Sums of squares for a spin-½ chain with XYY, YYX, XZ, ZX and YY terms

Each site n ∈ ℤ has a spin ½, with Pauli matrices Xₙ, Yₙ, Zₙ, and

H = Σₙ [XₙYₙ₊₁Yₙ₊₂ + YₙYₙ₊₁Xₙ₊₂ − 0.75 (XₙZₙ₊₁ + ZₙXₙ₊₁) − 0.5 YₙYₙ₊₁].

Bound the ground-state energy per site, e, by writing H as a constant plus squares.

Bounds are rounded outwards (lower ones down, upper ones up). Gaps come from the printed numbers.

Term by term, e ≥ −4. Anticommuting terms do better, with a term shared among its translates where that helps: (0.5X₁Y₂Y₃ − 0.75X₁Z₂ + 0.5X₂Y₃Y₄)² = 1.0625 and (Y₁Y₂X₃ − 0.75Z₂X₃ − 0.5Y₃Y₄)² = 1.8125, so e ≥ −√1.0625 − √1.8125 ≥ −2.378.

A square A†A has a nonnegative mean, and a Pauli string's lies in [−1, 1]. Write ≃ for equality once summed over translates.
A = 9 − 5Z₂X₃ − 2Y₃Y₄ + 5Y₁Y₂X₃ + 4Y₃Y₄X₅ has A†A = 151 − 16X₅ − 90Z₂X₃ − 36Y₃Y₄ + 90Y₁Y₂X₃ + 72Y₃Y₄X₅ ≃ 151 − 16X₁ − 36Y₁Y₂ − 90Z₁X₂ + 162Y₁Y₂X₃.
B = 6 − 4Z₂X₃ − Y₃Y₄ − 3Z₃X₄ + 3Y₁Y₂X₃ has B†B = 71 − 48Z₂X₃ + 6X₃Z₄ − 12Y₃Y₄ − 36Z₃X₄ + 36Y₁Y₂X₃ ≃ 71 + 6X₁Z₂ − 12Y₁Y₂ − 84Z₁X₂ + 36Y₁Y₂X₃.
C = 9 + 2X₂ − 6X₁Z₂ − 3Y₂Y₃ + 4X₁Y₂Y₃ + 4X₂Y₃Y₄ has C†C = 162 − 24X₁ + 36X₂ − 108X₁Z₂ − 54Y₂Y₃ + 16Y₃Y₄ + 72X₁Y₂Y₃ + 72X₂Y₃Y₄ ≃ 162 + 12X₁ − 108X₁Z₂ − 38Y₁Y₂ + 144X₁Y₂Y₃.
The summand of H is then ≃ 0.0055 A†A + 0.003 B†B + 0.00694 C†C − 2.16778 + 0.00472 X₁ − 0.01848 X₁Z₂ − 0.00228 Y₁Y₂ − 0.003 Z₁X₂ + 0.00064 X₁Y₂Y₃ + 0.001 Y₁Y₂X₃, so e ≥ −2.1979, after subtracting the sizes of the leftover strings.

Matrix-product states of bond dimension χ give e ≤ −1.941 (χ = 2), −1.956 (χ = 4) and −1.959 (χ = 8 to 32). From its unrounded means, the best has ⟨A†A⟩ = 19.3, ⟨B†B⟩ = 6.1 and ⟨C†C⟩ = 14.35. With their weights these contribute 0.106 + 0.018 + 0.100 = 0.224 to its excess of about 0.239 over −2.1979, and the leftover strings the rest. The best product state found has −1.223, which puts the correlation energy at about 0.736. Gaps to −1.959 below are fractions of that.

A semidefinite program finds the best squares built from all strings, of limited length, in a window of sites, with leftover terms of H bounded by their size:

most factors | most sites spanned | window | strings | e ≥ | gap | time
1 | 1 | 4 | 13 | −4 | 277% | 0.01 s
1 | 1 | 12 | 37 | −4 | 277% | 0.02 s
2 | 2 | 4 | 40 | −2.120 | 22% | 0.02 s
2 | 2 | 10 | 112 | −2.069 | 15% | 0.3 s
2 | 3 | 6 | 100 | −1.993 | 4.6% | 0.2 s
3 | 3 | 4 | 112 | −2.022 | 8.6% | 0.1 s
3 | 3 | 6 | 208 | −1.976 | 2.3% | 2 s
2 | 3 | 10 | 184 | −1.980 | 2.9% | 3 s

So −1.976 ≤ e ≤ −1.959. The lower bound comes from the row (3, 3, 6), by a separate certificate that is not printed. The row (2, 3, 6) falls from −1.993 to −2.007 when the squares may not use Yₙ anywhere, −2.004 without Xₙ, −2.003 without XₙXₙ₊₂, −2.002 without YₙXₙ₊₁, −2.002 without XₙYₙ₊₁, −1.999 without Zₙ, −1.998 without YₙZₙ₊₁ and −1.998 without ZₙYₙ₊₁. Other strings, which it uses no more than these, were not tested.

uncertified mean | best row's optimum | trial state
XₙYₙ₊₁Yₙ₊₂ | −0.476 | −0.451
YₙYₙ₊₁Xₙ₊₂ | −0.476 | −0.451
XₙZₙ₊₁ | 0.538 | 0.554
ZₙXₙ₊₁ | 0.538 | 0.554
YₙYₙ₊₁ | 0.435 | 0.451
Xₙ | −0.459 | −0.472